Two-electron density-matrix bounds for 1,2,3-triazine (C₃H₃N₃), (12e, 11o)

The model geometry is planar C2v, with these bond lengths in Å: C1–C2, C1–C3 1.39; C2–N1, C3–N3 1.33; N1–N2, N2–N3 1.29; C1–H1 1.08; C2–H2, C3–H3 1.08. Angles: C3–C1–C2 115°, N1–C2–C1 121°, H2–C2–C1 123°. H is the Coulomb Hamiltonian of 12 electrons in the 11 natural orbitals of a ¹A₁ CASSCF/cc-pVDZ solution, with 15 inner orbitals (9 a₁, 6 b₂) kept full. This finite model is defined by its integrals in double precision, and its lower bounds say nothing about the continuum.

Orbitals (C2v labels; main atomic weights):
1 (a₁): mixed; N2 2s 40%, N2 2p 30%, N1/N3 2p 16%
2 (a₁): σ(C–C); C2/C3 2p 39%, C1 2s 26%, C1 2p 21%
3 (b₂): σ(C–C); C1 2p 50%, C2/C3 2p 35%
4 (b₁): π(C–C, C–N, N–N); C2/C3 2p 38%, N1/N3 2p 29%, C1 2p 21%
5 (a₂): π(C–N); N1/N3 2p 57%, C2/C3 2p 42%
6 (b₁): π(C–C, N–N); N2 2p 38%, C1 2p 27%, N1/N3 2p 21%
7 (b₁): π*(N–N); N2 2p 42%, N1/N3 2p 28%
8 (a₂): π*(C–N); C2/C3 2p 57%, N1/N3 2p 42%
9 (b₁): π*(C–C, C–N); C2/C3 2p 42%, C1 2p 28%
10 (a₁): σ*(C–C); C1 2s 38%, C2/C3 2p 26%, C2/C3 2s 21%
11 (b₂): σ*(C–C); C1 2p 44%, C2/C3 2p 26%

The determinant Φ with occupations |22222200000⟩ lies at −278.6317 hartree. E is H's lowest singlet eigenvalue, in millihartree (mEh) from there, and −E will be called the correlation energy. How closely does each positivity condition bound E, and what does it forbid?

Energy bounds are rounded outwards (lower ones down, upper ones up). The gaps and percentages that follow come from the printed numbers, and are rounded down where marked ≥.

⟨H⟩ is linear in the one- and two-electron density matrices (the moments), so its minimum under conditions that every state obeys is a lower bound, here certified in interval arithmetic. The minimizing moments are called the optimum. With annihilators a, occupations n = a†a and their total N, ⟨B†B⟩ ≥ 0 for any linear combination B of monomials aa (D), a†a† (Q) or a†a (G). For aaa (T1) or a†aa (T2), the three-electron terms cancel in ⟨B†B + BB†⟩ ≥ 0. The moments are spin-invariant, and obey the sum rules ⟨X(N − 12)⟩ = ⟨XS_z⟩ = 0 for X = 1 or a†a. So the 12 electrons form 21 singlet and 45 triplet pairs, and the 10 holes 15 and 30. The 1,033 distinct moments fill blocks of these sizes.
operators | A₁ | A₂ | B₁ | B₂
D, Q, spin 0 | 22 | 14 | 16 | 14
D, Q, spin 1 | 11 | 14 | 16 | 14
G, spin 0 | 33 | 28 | 32 | 28
G, spin 1 | 33 | 28 | 32 | 28
T1, spin 1/2 | 112 | 108 | 112 | 108
T1, spin 3/2 | 41 | 44 | 36 | 44
T2, spin 1/2 | 339 | 326 | 340 | 326
T2, spin 3/2 | 153 | 152 | 148 | 152

H couples Φ by V = 115 mEh to a function with occupations |22221111000⟩ that lies Δ = 754 above it, so those two alone reach about Δ/2 − √(V² + Δ²/4) = −17. Full CI (15,416 ¹A₁ functions) gives a state Ψ with the leading weights |22222200000⟩ 0.864, |22221111000⟩ 0.029, |22222020000⟩ 0.021, |22220202000⟩ 0.021, |22211201100⟩ 0.011, |22212110100⟩ 0.010 and occupations 1.994, 1.985, 1.980, 1.957, 1.902, 1.898, 0.108, 0.100, 0.041, 0.019, 0.016. Ψ proves E ≤ −142.640 and is numerically exact, so a lower bound's gap to that is its own slack. Among cheaper upper bounds, CISD (137 functions) gives −129.4, CISDT (889 functions) gives −131.5 and CISDTQ (3,453 functions) gives −142.17.

In the ladder, Pauli caps each spin orbital at one electron. An eigenvalue is the least value of a condition's mean square over B with coefficients of norm 1, and the last column has those below −10⁻⁵ of the next two conditions, at each optimum.
conditions | E ≥ | gap | gap over −E | seconds | eigenvalues
D | −10385 | 10242.36 | 7181% | 0.4 | Q −5.0, G −30
D+Pauli | −8017 | 7874.36 | 5520% | 0.4 | Q −1.0, G −9.0
DQ | −2463 | 2320.36 | 1627% | 0.5 | G −4.0, T1 −0.50
DG | −186.2 | 43.56 | 31% | 0.6 | Q −0.068, T1 −0.066
DQG | −172.5 | 29.86 | 21% | 0.8 | T1 −0.016, T2 −0.024
DQG+T1 | −155.39 | 12.75 | 8.9% | 2.1 | T2 −0.0068
DQG+T2 | −144.134 | 1.494 | 1.0% | 18 | T1 −0.00006
DQG+T1+T2 | −144.132 | 1.492 | 1.0% | 21 | –

D alone lets orbital 1 [mixed] hold 5.99 electrons, and Pauli closes 23% of the D gap.

The D+Pauli optimum violates Q, for example on orbitals 1 [mixed] and 3 [σ(C–C)]. For B = a†₁↑a†₃↑, B†B = (1−n₁↑)(1−n₃↑) = 1 − n₁↑ − n₃↑ + n₁↑n₃↑ has the rounded mean 0.000 in Ψ, but −0.976 in that optimum. In all, Q closes 71% of the D+Pauli gap. Imposing this inequality alone gains next to nothing. All of Q on these 2 orbitals gives E ≥ −7436, or 10% of the gain from Q.

The DQ optimum violates G, for example on orbitals 3 [σ(C–C)] and 8 [π*(C–N)]. For B = a†₃↑a₈↑, B†B = (1−n₃↑)n₈↑ = n₈↑ − n₃↑n₈↑ has the mean 0.001 in Ψ, but −1.218 in that optimum. In all, G closes 99% of the DQ gap. Imposing this inequality alone gives E ≥ −2460, or 0.1% of the gain from G. All of G on these 2 orbitals gives E ≥ −2459, or 0.2% of that gain.

The DG optimum violates Q, for example on orbitals 1 [mixed] and 7 [π*(N–N)]. Take B₁ = a†₇↑a†₇↓ and B₂ = a†₁↑a†₁↓.
rounded mean of | Ψ | DG
B₁†B₁ = (1−n₇↑)(1−n₇↓) = 1 − n₇↑ − n₇↓ + n₇↑n₇↓ | 0.922 | 0.918
B₂†B₂ = (1−n₁↑)(1−n₁↓) = 1 − n₁↑ − n₁↓ + n₁↑n₁↓ | 0.003 | −0.001
B₁†B₂ = a₇↓a₇↑a†₁↑a†₁↓ = a†₁↑a†₁↓a₇↓a₇↑ | −0.042 | −0.096
The last column's −0.001 for B₂ is already impossible, and the cross term makes it worse. For B = B₁ + 6B₂, ⟨B†B⟩ = 0.918 − 36×0.001 − 12×0.096 = −0.270, against 0.526 in Ψ. In all, Q closes 31% of the DG gap. Imposing this 2×2 block alone gives E ≥ −185.6, or 4.4% of the gain from Q. All of Q on these 2 orbitals gives E ≥ −185.3, or 6.6% of that gain.

The DQG optimum violates T1, for example on orbitals 4 [π(C–C, C–N, N–N)], 5 [π(C–N)], 6 [π(C–C, N–N)], 7 [π*(N–N)], 8 [π*(C–N)] and 9 [π*(C–C, C–N)]. Take B₁ = a₉↑a₈↑a₇↑, B₂ = a₈↑a₆↑a₄↑ and B₃ = a₉↑a₆↑a₅↑ (braces are anticommutators).
rounded mean of | Ψ | DQG
{B₁†, B₁} = n₇↑n₈↑n₉↑ + (1−n₇↑)(1−n₈↑)(1−n₉↑) = 1 − n₇↑ − n₈↑ − n₉↑ + n₇↑n₈↑ + n₇↑n₉↑ + n₈↑n₉↑ | 0.8860 | 0.8981
{B₂†, B₂} = n₄↑n₆↑n₈↑ + (1−n₄↑)(1−n₆↑)(1−n₈↑) | 0.0247 | 0.0220
{B₃†, B₃} = n₅↑n₆↑n₉↑ + (1−n₅↑)(1−n₆↑)(1−n₉↑) | 0.0139 | 0.0081
{B₁†, B₂} = −[n₈↑ + (1−n₈↑)]a†₇↑a†₉↑a₆↑a₄↑ = −a†₇↑a†₉↑a₆↑a₄↑ | 0.0177 | 0.0118
{B₁†, B₃} = [n₉↑ + (1−n₉↑)]a†₇↑a†₈↑a₆↑a₅↑ = a†₇↑a†₈↑a₆↑a₅↑ | 0.0727 | 0.0915
{B₂†, B₃} = [n₆↑ + (1−n₆↑)]a†₄↑a†₈↑a₉↑a₅↑ = a†₄↑a†₈↑a₉↑a₅↑ | 0.0104 | 0.0115
For B = B₁ + 3B₂ − 7B₃, the last column gives ⟨B†B + BB†⟩ = 0.8981 + 9×0.0220 + 49×0.0081 + 6×0.0118 − 14×0.0915 − 42×0.0115 = −0.2002, against 0.4410 in Ψ. In all, T1 closes 57% of the DQG gap. Imposing this 3×3 block alone gives E ≥ −172.3, or 1.2% of the gain from T1. All of T1 on these 6 orbitals gives E ≥ −166.9, or 33% of that gain.

The DQG optimum violates T2, for example on orbitals 4 [π(C–C, C–N, N–N)], 5 [π(C–N)] and 7 [π*(N–N)]. Take B₁ = a†₄↓a₇↑a₅↑ and B₂ = a†₅↓a₇↑a₄↑.
rounded mean of | Ψ | DQG
{B₁†, B₁} = (1−n₄↓)n₅↑n₇↑ + n₄↓(1−n₅↑)(1−n₇↑) = n₄↓ − n₄↓n₅↑ − n₄↓n₇↑ + n₅↑n₇↑ | 0.028 | 0.024
{B₂†, B₂} = n₄↑(1−n₅↓)n₇↑ + (1−n₄↑)n₅↓(1−n₇↑) | 0.011 | 0.001
{B₁†, B₂} = −[n₇↑ + (1−n₇↑)]a†₅↑a†₅↓a₄↓a₄↑ = −a†₅↑a†₅↓a₄↓a₄↑ | −0.009 | −0.013
In the last column the cross term's size exceeds the Cauchy–Schwarz limit √(0.024×0.001) = 0.005. For B = B₁ + 2B₂, ⟨B†B + BB†⟩ = 0.024 + 4×0.001 − 4×0.013 = −0.024, against 0.036 in Ψ. In all, T2 closes 95% of the DQG gap. Imposing this 2×2 block alone gains next to nothing. All of T2 on these 3 orbitals gives E ≥ −172.3, or 0.7% of the gain from T2.

The DQG+T1 optimum violates T2, for example on orbitals 1 [mixed] and 3 [σ(C–C)]. For B = a†₁↓a₃↑a₁↑, {B†, B} = n₁↑(1−n₁↓)n₃↑ + (1−n₁↑)n₁↓(1−n₃↑) = n₁↓ − n₁↑n₁↓ + n₁↑n₃↑ − n₁↓n₃↑ has the mean 0.0001 in Ψ, but −0.0003 in that optimum. In all, T2 closes 88% of the DQG+T1 gap. Imposing this inequality alone gains next to nothing. All of T2 on these 2 orbitals gains next to nothing.

The optima's moments, here and above, are uncertified. In this selection, n with no arrow counts both spins, and S is an orbital's spin.
rounded mean of | Ψ | DQG+T1+T2 | DQG+T1 | DQG | DQ
n₁ | 1.994 | 1.994 | 1.989 | 1.991 | 1.089
n₂ | 1.985 | 1.985 | 1.982 | 1.980 | 1.000
n₃ | 1.980 | 1.979 | 1.971 | 1.975 | 1.000
n₄ | 1.957 | 1.955 | 1.954 | 1.945 | 1.495
n₅ | 1.902 | 1.899 | 1.897 | 1.889 | 1.000
n₆ | 1.898 | 1.895 | 1.893 | 1.883 | 1.413
n₇ | 0.108 | 0.111 | 0.119 | 0.124 | 1.000
n₈ | 0.100 | 0.103 | 0.114 | 0.118 | 1.000
n₉ | 0.041 | 0.042 | 0.043 | 0.052 | 1.003
n₁₀ | 0.019 | 0.019 | 0.020 | 0.023 | 1.000
n₁₁ | 0.016 | 0.017 | 0.018 | 0.022 | 1.000
a†₇↑a†₇↓a₆↓a₆↑ | −0.146 | −0.147 | −0.148 | −0.155 | −0.223
a†₈↑a†₈↓a₅↓a₅↑ | −0.145 | −0.145 | −0.146 | −0.152 | 0.002
a†₁₁↑a†₁₁↓a₃↓a₃↑ | −0.048 | −0.049 | −0.059 | −0.060 | 0.002
S₆·S₈ | −0.022 | −0.022 | −0.025 | −0.030 | 0.000
S₅·S₇ | −0.021 | −0.022 | −0.024 | −0.026 | 0.000

So −144.132 ≤ E ≤ −142.640. CISD provably holds at least 129.4/172.5 ≥ 75.0% of the correlation energy by DQG, and 129.4/144.132 ≥ 89.7% by DQG+T1+T2.